A particle in a convex pentagon

The vertices are A(0, 0), B(6, 1), C(7, 2), D(3, 3) and E(2, 3). Bound the lowest eigenvalue λ of the continuum −∇² with hard walls.

Bounds are rounded outwards (lower ones down, upper ones up), and mean energies are rounded up. Gaps and errors come from the printed bounds.

Each side has a linear function d that vanishes on it, and a point's distance from it is d/|∇d|.

side | function | length | value at (3, 2) | length/distance
AB | d₁ = 6y − x | √37 | 9 | 37/9
BC | d₂ = y + 5 − x | √2 | 4 | 1/2
CD | d₃ = 15 − x − 4y | √17 | 4 | 17/4
DE | d₄ = 3 − y | 1 | 1 | 1
EA | d₅ = 3x − 2y | √13 | 5 | 13/5

The area is S = 11.5, the perimeter P = 16.2256, and the last column adds up to Q = 12.461. As 3d₁ + 16d₄ + d₅ = 48, the inradius is R ≤ 48/(3√37 + 16 + √13) ≤ 1.269. With j = 2.4048255… the first zero of J₀, the classical inequalities for convex regions give:

name | inequality | bound
Hersch | λ ≥ (π/2R)² | 1.532
Makai | λ ≥ (πP/4S)² | 1.227
Faber–Krahn | λ ≥ πj²/S | 1.579
Pólya–Szegő | λ ≤ j²Q/2S | 3.134
Pólya | λ ≤ (πP/2S)² | 4.912

Next, |∇ψ|² = (∂yψ)² + (∂xψ)². The longest chords in these directions are (8/3)×(0, 1) (between E and (2, 1/3)) and (17/3)×(1, 0) (between C and (4/3, 2)). On a chord t×v, the squared derivative along v costs at least π²/t², so λ ≥ π²(9/64 + 9/289) ≥ 1.695.

Barta's bound is the infimum of −∇²φ/φ for a positive φ. With φ = d₁ d₃^0.9 d₅^0.7 that ratio is

1.53/d₃² + 2.73/d₅² + 41.4/(d₁d₃) + 21/(d₁d₅) − 6.3/(d₃d₅).

Exact Bernstein coefficients on 17 triangles show it to be at least 1.47. At (2.7, 2), where d = (9.3, 4.3, 4.3, 1, 4.1), it is 1.474. This bound is below Faber–Krahn's.

Crouzeix–Raviart elements prove λ₂ ≥ 4.03, so Temple's bound is mean − variance/(4.03 − mean). The trial states are d₁d₂d₃d₄d₅ times a polynomial. The mean energy and variance below belong to the polynomial that is best for Temple, and Rayleigh's upper bound has its own.

degree | terms | mean | variance | Temple | Rayleigh | gap/Rayleigh | time
0 | 1 | 3.308 | 9.24 | no bound | 3.308 | – | 4 ms
1 | 3 | 2.699 | 2.574 | 0.765 | 2.645 | 71% | 5 ms
2 | 6 | 2.628 | 2.193 | 1.063 | 2.511 | 58% | 7 ms
4 | 15 | 2.616 | 1.781 | 1.356 | 2.427 | 44% | 10 ms
6 | 28 | 2.578 | 1.552 | 1.509 | 2.409 | 37% | 20 ms
8 | 45 | 2.554 | 1.33 | 1.652 | 2.4030 | 31% | 30 ms

Lehmann–Goerisch with 736 quintic finite-element functions gives 2.397778 ≤ λ ≤ 2.397780. Measured from the latter, Temple's error at degree 8 is about 140 times Rayleigh's. At D, with 166.0°, ψ grows as r^1.08, but these polynomials as r².